A lower bound worked in full for NHS₂ with N–S1 at 2.8 Å, (4e, 4o)

The model geometry is planar C2v, with these bond lengths in Å: each N–S 1.63; N–H 1.03. Angle: S1–N–S2 132°. From there N–S1 is set to 2.8 Å, the pieces moving rigidly. H is the Coulomb Hamiltonian of 4 electrons in the 4 natural orbitals of a ¹A′ CASSCF/def2-SVP solution, with 18 inner orbitals (15 a′, 3 a″) kept full.

Orbitals (Cs labels; main atomic weights):
1 (a′): nonbonding; S1 3p 50%, S2 3p 46%
2 (a″): π(N–S1); S1 3p 50%, N 2p 39%
3 (a″): π*(N–S1); S1 3p 49%, N 2p 40%
4 (a′): mixed; S1 3p 47%, S2 3p 40%

With E_pq = Σ_σ a†_pσ a_qσ, and leaving out the constant energy of the nuclei and inner orbitals, H = Σ h_pq E_pq + ½ Σ (pq|rs)(E_pq E_rs − δ_qr E_ps). The integrals below, rounded to whole millihartrees (mEh), define this finite model, whose lower bounds say nothing about the continuum. Those not related to them by permutation symmetry are zero.
h₁₁ = −1107, h₂₂ = −1137, h₃₃ = −1122, h₄₄ = −1081, h₁₄ = −70, h₂₃ = 25
(11|11) = 304, (22|22) = 337, (33|33) = 344, (44|44) = 305, (11|22) = 265, (11|33) = 266, (11|44) = 303, (22|33) = 340, (22|44) = 275, (33|44) = 277
(12|12) = 9, (13|13) = 8, (14|14) = 159, (23|23) = 173, (24|24) = 10, (34|34) = 11
(11|14) = 9, (11|23) = −15, (12|13) = −5, (12|24) = 4, (12|34) = −10, (13|24) = −9, (13|34) = 4, (14|22) = 37, (14|23) = −111, (14|33) = 36, (14|44) = 13, (22|23) = 14, (23|33) = 16, (23|44) = −9, (24|34) = −3

Enclose its lowest singlet energy E by a trial state and a certificate short enough to check.

Energy bounds are rounded outwards (lower ones down, upper ones up), and floors on eigenvalues and the certificate's constant are rounded down. Gaps come from the printed energies.

The determinant Φ with occupations |2200⟩ has E₀ = 2h₁₁ + 2h₂₂ + (11|11) + (22|22) + 4(11|22) − 2(12|12) = −2805. These orthogonal functions have its spin:
E₃₂²Φ/2, with coupling to Φ (23|23) = 173, lies −2h₂₂ + 2h₃₃ − (22|22) + (33|33) − 4(11|22) + 4(11|33) + 2(12|12) − 2(13|13) = 43 above it
E₄₁²Φ/2, with coupling to Φ (14|14) = 159, lies −2h₁₁ + 2h₄₄ − (11|11) + (44|44) − 4(11|22) + 4(22|44) + 2(12|12) − 2(24|24) = 91 above it
E₃₁²E₄₂²Φ/4, with coupling to Φ 0
E₃₁E₄₂Φ, with squared norm 4 and coupling to Φ 4(13|24) − 2(14|23) = 186
On Φ and these, H − E₀ has the lower triangle [0; 173, 43; 159, 0, 91; 0, 159, 173, 134; 186, 242, 242, 186, −296]. The coefficients 1, −1, −0.86, 0.67, 0.17 give E ≤ −2805 − 917.4334/3.3041 ≤ −3082.66. Full CI, which is numerically exact, gives E ≤ −3095.067, so the correlation energy E₀ − E is 290.067 mEh.

On 4 electrons, H is a sum over pairs of K = (h + h′)/3 + v, where h and h′ act on the pair's two electrons and v is their repulsion. A singlet has on average 3 singlet and 3 triplet pairs. Each costs at least K's lowest eigenvalue for its spin (the D condition). The normalized pair 11 has 2×(−1107)/3 + 304 = −434.0, and 12 has (−1107 − 1137)/3 + 265 ± 9. Here are K's blocks, as rounded lower triangles, each with a floor on its eigenvalues that was proved by exact elimination.
Singlet 11, 14, 22, 23, 33, 44: [−434.0; −20.3, −267.3; 9.0, 5.7, −421.0; −7.1, −19.0, 31.6, −240.0; 8.0, 5.7, 173.0, 34.4, −404.0; 159.0, −14.6, 10.0, −4.2, 11.0, −415.7] ≥ −586.2
Singlet 12, 13, 24, 34: [−474.0; −11.7, −469.0; 17.7, −121.0, −454.3; −120.0, 16.7, −3.7, −446.3] ≥ −591.2
Triplet 12, 13, 24, 34: [−492.0; −1.7, −485.0; −9.7, 101.0, −474.3; 102.0, −8.7, 2.3, −468.3] ≥ −591.3
Triplet 14, 23: [−585.3; −1.0, −586.0] ≥ −586.8
So E ≥ −3×591.2 − 3×591.3 = −3547.5, a gap of 156% of the correlation energy.

Holes give the Q condition. The full shell has the Fock elements F₁₁ = −1107 + 304 + 2×265 − 9 + 2×266 − 8 + 2×303 − 159 = 689, F₂₂ = −1137 + 337 + 2×265 − 9 + 2×340 − 173 + 2×275 − 10 = 768, F₃₃ = −1122 + 344 + 2×266 − 8 + 2×340 − 173 + 2×277 − 11 = 796, F₄₄ = −1081 + 305 + 2×303 − 159 + 2×275 − 10 + 2×277 − 11 = 754, F₁₄ = 90 and F₂₃ = 15, and the energy tr(h + F) = −1440. Its 4 holes have −F for h and the same repulsion, and form 3 singlet and 3 triplet pairs.
Singlet 11, 14, 22, 23, 33, 44: [−155.3; −29.7, −19.0; 9.0, 5.7, −175.0; −7.1, −19.0, 12.7, −8.3; 8.0, 5.7, 173.0, 15.6, −186.7; 159.0, −24.0, 10.0, −4.2, 11.0, −197.7] ≥ −354.1
Singlet 12, 13, 24, 34: [−211.7; −25.0, −221.0; 11.0, −121.0, −222.3; −120.0, 10.0, −17.0, −228.7] ≥ −352.1
Triplet 12, 13, 24, 34: [−229.7; −15.0, −237.0; −3.0, 101.0, −242.3; 102.0, −2.0, −11.0, −250.7] ≥ −352.2
Triplet 14, 23: [−337.0; −1.0, −354.3] ≥ −354.4
So E ≥ −1440 − 3×354.1 − 3×354.4 = −3565.5, a gap of 162%.

Subtracting squares first does better. Let γ_pq = ⟨E_pq⟩ and Γ_pq,rs = Σ_στ ⟨a†_pσ a†_qτ a_sτ a_rσ⟩ = Γ_qp,sr = Γ_rs,pq in a real state, so that ⟨H⟩ = Σ h_pq γ_pq + ½ Σ (pr|qs) Γ_pq,rs. ‖B‖² is ⟨B†B⟩ summed over any spin components, and P†_pq = a†_p↑a†_q↓ + a†_q↑a†_p↓ (one term if p = q).
s₁ = ‖E₂₃ − 0.9E₁₄ + 0.88E₃₂ − 0.71E₄₁‖² = 0.5041γ₁₁ + 0.7744γ₂₂ + γ₃₃ + 0.81γ₄₄ + 1.3141Γ₁₄,₄₁ + 1.7744Γ₂₃,₃₂ + 1.278Γ₁₁,₄₄ − 3.004Γ₁₂,₄₃ − 3.0496Γ₁₃,₄₂ + 1.76Γ₂₂,₃₃
s₂ = ‖P†₁₁ + 0.71P†₄₄ − 0.29P†₁₄‖² = 1.6723 − 1.0841γ₁₁ − 0.5882γ₄₄ + 0.9918γ₁₄ + 0.5Γ₁₁,₁₁ + 0.0841Γ₁₄,₁₄ + 0.0841Γ₁₄,₄₁ + 0.25205Γ₄₄,₄₄ − 0.58Γ₁₁,₁₄ + 0.71Γ₁₁,₄₄ − 0.4118Γ₁₄,₄₄
s₃ = ‖E₂₃ + 0.83E₃₂ − 0.41E₁₁ + 0.62‖² = 0.3844 − 0.3403γ₁₁ + 0.6889γ₂₂ + γ₃₃ + 2.2692γ₂₃ + 0.1681Γ₁₁,₁₁ + 1.6889Γ₂₃,₃₂ − 1.5006Γ₁₂,₁₃ + 1.66Γ₂₂,₃₃

In ⟨H⟩ − 67.3s₁ − 55.5s₂ − 6.5s₃, these coefficients change:
constant: −1.6723×55.5 − 0.3844×6.5 ≥ −95.32
γ₁₁: −1107 − 0.5041×67.3 + 1.0841×55.5 + 0.3403×6.5 ≈ −1078.55
γ₂₂: −1137 − 0.7744×67.3 − 0.6889×6.5 ≈ −1193.59
γ₃₃: −1122 − 67.3 − 6.5 = −1195.8
γ₄₄: −1081 − 0.81×67.3 + 0.5882×55.5 ≈ −1102.87
γ₁₄: −140 − 0.9918×55.5 ≈ −195.04
γ₂₃: 50 − 2.2692×6.5 ≈ 35.25
Γ₁₁,₁₁: 152 − 0.5×55.5 − 0.1681×6.5 ≈ 123.16
Γ₁₄,₁₄: 303 − 0.0841×55.5 ≈ 298.33
Γ₁₄,₄₁: 159 − 1.3141×67.3 − 0.0841×55.5 ≈ 65.89
Γ₂₃,₃₂: 173 − 1.7744×67.3 − 1.6889×6.5 ≈ 42.61
Γ₄₄,₄₄: 152.5 − 0.25205×55.5 ≈ 138.51
Γ₁₁,₁₄: 18 + 0.58×55.5 = 50.19
Γ₁₁,₄₄: 159 − 1.278×67.3 − 0.71×55.5 ≈ 33.59
Γ₁₂,₁₃: −30 + 1.5006×6.5 ≈ −20.25
Γ₁₂,₄₃: −222 + 3.004×67.3 ≈ −19.83
Γ₁₃,₄₂: −222 + 3.0496×67.3 ≈ −16.76
Γ₁₄,₄₄: 26 + 0.4118×55.5 ≈ 48.85
Γ₂₂,₃₃: 173 − 1.76×67.3 − 1.66×6.5 ≈ 43.76
Sharing each, unrounded, among its equal moments gives new integrals, and a new K.
Singlet 11, 14, 22, 23, 33, 44: [−472.72; −10.48, −362.91; 9.00, 5.66, −458.73; −7.07, −19.00, 28.11, −413.86; 8.00, 5.66, 43.76, 30.94, −453.20; 33.59, −11.43, 10.00, −4.24, 11.00, −458.22] ≥ −500.89
Singlet 12, 13, 24, 34: [−483.38; −9.25, −484.12; 8.49, −18.38, −480.49; −18.92, 7.49, −6.12, −478.22] ≥ −500.88
Triplet 12, 13, 24, 34: [−501.38; 0.75, −500.12; −0.49, −1.62, −500.49; 0.92, 0.51, −0.12, −500.22] ≥ −502.00
Triplet 14, 23: [−494.70; −1.00, −499.07] ≥ −499.29
So E ≥ −95.32 − 3×500.89 − 3×502.00 = −3103.99, a gap of 3.1%, and with the short trial state −3103.99 ≤ E ≤ −3082.66.

What each square buys, with the weights optimized afresh each time:
square | E ≥ with those up to it | E ≥ with all but it
s₁ | −3163.7 | −3521
s₂ | −3117.3 | −3163.7
s₃ | −3104.0 | −3117.3

A semidefinite program over all squares of aa, a†a† and a†a (DQG) certifies −3096.053 (a gap of 0.34%, in 0.03 s). Adding T1 and T2′, the sums of two squares of cubic operators whose three-electron terms cancel, gives −3095.084 (a gap of 0.0059%, in 0.1 s).